⁴⁴Ti in the f7/2–p3/2 shell model with a surface delta force, spin 4

⁴⁴Ti is modelled as two protons and two neutrons outside an inert ⁴⁰Ca core, in the finite basis of the orbits 0f7/2 and 1p3/2 at ε = 0 and 2.1 MeV. They interact only through the surface delta force −4πA δ(Ω₁₂), with all radial integrals set to 1 and A = 0.5 MeV for pairs of isospin 0 and 0.4 MeV for isospin 1. Bound E, the lowest of the 72 levels with spin I = 4.

Bounds are rounded outwards (lower ones down, upper ones up). Gaps come from the printed numbers.

Diagonal elements of the interaction V, in MeV:
f7/2–f7/2, J = 0…7: −1.60, −1.05, −0.38, −0.49, −0.19, −0.47, −0.09, −0.82
f7/2–p3/2, J = 2…5: −0.69, −0.76, −0.06, −1.33 (T = 0) and −0.82, 0, −0.25, 0 (T = 1)
p3/2–p3/2, J = 0…3: −0.80, −0.60, −0.16, −0.60
Between J = 0 pairs in f7/2, p3/2, V ≈ [−1.60, −1.13; −1.13, −0.80].

Average over all determinants of protons (f7/2)², neutrons (f7/2)². Pair counts times means of the unrounded V, isospin 0 then 1, are 2.25·(−0.667) + 3.75·(−0.229) for f7/2–f7/2. With Σε = 0, this centroid, taken without regard to spin, is −2.36.

H is the sum over 6 pairs of V + (ε₁ + ε₂)/3, whose lowest eigenvalues, with their (J, T), are at least −2.078 (0, 1), −1.340 (5, 0), −1.335 (1, 0) and −1.248 (3, 0). So E ≥ 6·(−2.078) ≥ −12.47. By Yang's bound one pair state holds at most 4·22/(2·24) = 11/6 pairs, so filling the multiplets gives E ≥ (11/2)·(−2.078) + (1/2)·(−1.340) ≥ −12.10.

Minimizing ⟨H⟩ over two-body density matrices that obey necessary conditions gives a lower bound. Coupled to good angular momentum, the matrix has 30 entries, with ⟨I²⟩ = 20 (which fixes the spin only on average). D, Q and G require ⟨O†O⟩ ≥ 0 for O = aa, a†a† and a†a, and T1 and T2 require ⟨O†O + OO†⟩ ≥ 0 for a†a†a† and a†a†a, in blocks labelled by the rank and isospin of O. Where a row's optimum clearly violates a block not yet imposed, one is named.
conditions | blocks, largest size | E ≥ | gap | violated eigenvalue | time
D | 12, 3 | −9.47 | 102% | G(1, 0): −0.14 | 10 ms
DQ | 24, 3 | −9.47 | 102% | G(1, 0): −0.14 | 20 ms
DG | 28, 4 | −7.99 | 60% | T2(7/2, 1/2): −0.056 | 20 ms
DQG | 40, 4 | −7.99 | 60% | T2(7/2, 1/2): −0.056 | 30 ms
+T1 | 58, 12 | −7.99 | 60% | T2(7/2, 1/2): −0.056 | 60 ms
+T2 | 79, 34 | −7.40 | 43% | – | 0.2 s
From above, diagonalization (272 states, 10 ms) gives −5.88. So −7.40 ≤ E ≤ −5.88 MeV, with the lower bound from the +T2 row, whose own certificate isn't printed. Gaps to that upper bound are shares of 3.52 MeV, the trial state's gain below the centroid.

In the trial state, the DQG certificate's squares make up its gap of 2.11 MeV (G 85%, D 15%). Of its 16 G blocks, these matter most. Listed, from unrounded values, are the lowest eigenvalue at the DQ optimum, the MeV lost if the block is dropped, its squares' value in the trial state, and the main transitions in its leading square.
block | eigenvalue | loss | value | transitions
(0, 1) | −0.11 | 0.84 | 0.01 | 60% f7/2→f7/2, 40% p3/2→p3/2
(3, 0) | −0.13 | 0.13 | 0.56 | 69% f7/2→f7/2, 21% p3/2→p3/2, 7% p3/2→f7/2
(5, 0) | 0.01 | 0.13 | 0.57 | 73% p3/2→f7/2, 24% f7/2→p3/2
(7, 0) | −0.01 | 0.089 | 0.60 | 100% f7/2→f7/2

The orbits' occupations (uncertified), and the number of pairs in the fullest J = 0 isotriplet:
optimum | f7/2 | p3/2 | pairs
DQ | 2.94 | 1.06 | 1.98
DQG | 3.40 | 0.60 | 2.11
+T1 | 3.40 | 0.60 | 2.11
+T2 | 3.44 | 0.56 | 1.71
diagonalization | 3.38 | 0.62 | 0.76

The lowest level of each of these spins, with the same H, has these two lower bounds and upper bound:
I | DQG | +T2 | E ≤
0 | −8.36 | −7.84 | −7.51
2 | −8.27 | −7.79 | −6.66
4 | −7.99 | −7.40 | −5.88
6 | −7.45 | −6.72 | −5.31
8 | −6.44 | −5.72 | −3.97
10 | −5.01 | −4.36 | −3.12
These figures can't order I = 2 against I = 0. Above the I = 0 level, I = 4 lies at 0.11 to 1.96, I = 6 lies at 0.79 to 2.53 and I = 8 lies at 1.79 to 3.87 MeV, and I = 10 lies above it too. A mixture of the I = 0 and 10 trial states has the same ⟨I²⟩ as I = 4 and an energy of at most −6.71, so no further positivity condition could lift that spin's bound above that energy.